Rabi-coupled bosons on the chain of linked squares at filling 1

Each site of the infinite chain of linked squares (rings ABAB, each joined to the next by a link between A sites) holds any number of bosons a and b, with n = n_a + n_b. An A site (1/2 of all) has 2 ring bonds and 1 link bond, and a B site has 2 ring bonds.
H = −Σ_ring K_ij − 0.1 Σ_link K_ij + Σ u_i, with K_ij = a_i†a_j + b_i†b_j + h.c. and u = 2n_a(n_a − 1) + 2n_b(n_b − 1) − (a†b + b†a).
Bound e, the lowest energy per site at mean density ⟨n⟩ = 1.

Bounds and percentage ranges are rounded outwards (lower ends down, upper ends up). Gaps and other percentages come from the printed numbers.

Anderson's bound writes H as a sum of overlapping cluster Hamiltonians h, each at least its lowest level. A chemical potential handles the density: replacing u by v = u + 2n shifts e by 2. Each h conserves N = Σ n, so small N can be diagonalized (levels at or near the minimum are rounded down, to certified floors). For the tail of large N, h is bounded by a sum of one-site floors, since ±K_ij ≤ n_i + n_j, and minimizing over the composition, with a†b + b†a ≤ n, gives u ≥ n² − 3n.
A ring bond, from A to B, has h = −K₁₂ + (10/21)v₁ + ½v₂. For N = 0…5 the lowest levels are 0, −0.512, −0.7027, −0.498, 0.128, 1.22. For whole n the floor is (10/21)n² − (31/21)n ≥ n − 22/7 on A and 0.5n² − 1.5n ≥ n − 3 on B, so h ≥ N − 43/7, which is at least −0.1429 from N = 6 on.
A link bond has h = −0.1K₁₂ + (1/21)(v₁ + v₂). For N = 0…5 the lowest levels are 0, −0.052, −0.0734, −0.055, 0.003, 0.108. For whole n the floor is (1/21)n² − (31/210)n ≥ 0.1n − 11/35 on each end, so h ≥ 0.1N − 22/35, which is at least −0.0286 from N = 6 on.
So e ≥ −2 − 0.7027 + 1/4 × (−0.0734) ≥ −2.722.

For the star of bonds around an A site, let h be 0.85u + 1.58n at the centre, plus the mean of 0.77u + 1.57n − 1.66K over its 2 ring neighbours, plus 0.04u + 0.06n − 0.05K for its link neighbour. For N = 0…7 the lowest levels are 0, −0.622, −0.981, −1.0953, −1.0963, −1.048, −0.938, −0.77, and none is below −0.544 from there to N = 15. For whole n the floor is 0.85n² − 2.68n ≥ 0.6n − 3.16 on the centre, 0.385n² − 1.2n ≥ 0.6n − 2.06 on each of 2 tips and 0.04n² − 0.11n ≥ 0.6n − 3.15 on one tip, so h ≥ 0.6N − 10.43, which is at least −0.83 from N = 16 on.
For the star of bonds around a B site, let h be 0.23u + 0.32n at the centre, plus the mean of 0.11u + 0.25n − 0.34K over its 2 ring neighbours. For N = 0…6 the lowest levels are 0, −0.161, −0.256, −0.3009, −0.299, −0.251, −0.156, and none is below −0.013 from there to N = 10. For whole n the floor is 0.23n² − 0.71n ≥ 0.2n − 0.9 on the centre and 0.055n² − 0.21n ≥ 0.2n − 0.76 on each of 2 tips, so h ≥ 0.2N − 2.42, which is at least −0.22 from N = 11 on.
The stars add up to H with u replaced by u + 1.89n, so e ≥ −1.89 + 1/2 × (−1.0963) + 1/2 × (−0.3009) ≥ −2.589.

Trial states bound e from above. The best Gutzwiller product of one-site states that was found has probabilities P(0), P(1), … ≈ 0.274, 0.477, 0.214, 0.033, 0.002, <0.001, … with |⟨a⟩| = 0.68 and |⟨b⟩| = 0.68 on A, and 0.284, 0.479, 0.205, 0.030, 0.002, <0.001, … with |⟨a⟩| = 0.67 and |⟨b⟩| = 0.67 on B. From its unrounded amplitudes, on-site energy −0.543 and hopping −1.875 give e ≤ −2.418. Products of clusters of 2 sites, holding 1/2 of the ring bonds, give −2.445. Matrix-product states of bond dimension 2, 4 and 8 give −2.488, −2.514 and −2.525.

In the table, a cluster's bonds first have equal weights within a class, each with its share of its ends. Then each u, n and bond gets its own weight. The chemical potential is optimized for every entry. Sectors up to the listed N (lower for a row's smaller clusters) are certified one by one, on symmetric states, which hold the lowest level by Perron–Frobenius. An asterisk means that the tail's floor is reached, so a higher N could do better. Gaps from the reweighted bounds to −2.525 are relative to T = 1.92, the size of the hopping energy in the matrix-product state.
clusters | sites | N ≤ | states in the largest sector | e ≥ (equal) | e ≥ (reweighted) | gap | seconds
bonds | 2, 2 | 18 | 1330 | −2.721 | −2.721 | 10% | 0.9
pairs of adjacent bonds of one class + link bonds | 3, 3, 2 | 10 | 1547 | −2.615 | −2.611 | 4.5% | 0.8
stars | 4, 3 | 15 | 87780 | −2.594 | −2.588* | 3.3% | 38
4-rings + link bonds | 4, 2 | 12 | 13668 | −2.568 | −2.567 | 2.2% | 2

Once averaged over the lattice's symmetries, a state has the same ⟨n⟩, ⟨u⟩ and ⟨K⟩ throughout each class, and reweighting exploits that. The optimum of the equally weighted 4-rings + link bonds has these uncertified averages:
part | averages | its best share of the class's u or K
α: 2 A sites of degree 2 | ⟨n⟩ = 1.01, ⟨u⟩ = −0.627 | 0.99
β: 2 B sites of degree 2 | ⟨n⟩ = 0.99, ⟨u⟩ = −0.626 | 1.00
4 ring bonds α–β | ⟨K⟩ = 1.89 | 1.00
γ: 2 A sites of degree 1 | ⟨n⟩ = 1.00, ⟨u⟩ = −0.712 | 0.01
1 link bond γ–γ | ⟨K⟩ = 1.96 | 1.00
After reweighting, ⟨u⟩ = −0.633 on A sites, ⟨u⟩ = −0.625 on B sites, ⟨K⟩ = 1.89 on ring bonds and ⟨K⟩ = 2.03 on link bonds. Leaving the weights of n or of u unoptimized gives −2.567 or −2.568. With all weights free, also making equivalent sites agree on every P(n) up to n = 4 gives −2.566. Thus −2.566 ≤ e ≤ −2.525, and the Gutzwiller bound is too high by 5.5% to 7.8% of T.

With the hopping scaled by s, using reweighted pairs of adjacent bonds of one class + link bonds:
s | e ≥ | Gutzwiller e ≤
1/4 | −1.224 | −1.130
1/2 | −1.655 | −1.518
3/4 | −2.126 | −1.957
5/4 | −3.104 | −2.892
3/2 | −3.602 | −3.375
2 | −4.606 | −4.355
As e is concave in s, the true hopping energy at s = 1 is at least (−4.606 + 2.525)/1 = −2.081 and at most (−2.525 + 1.655)/0.5 = −1.74.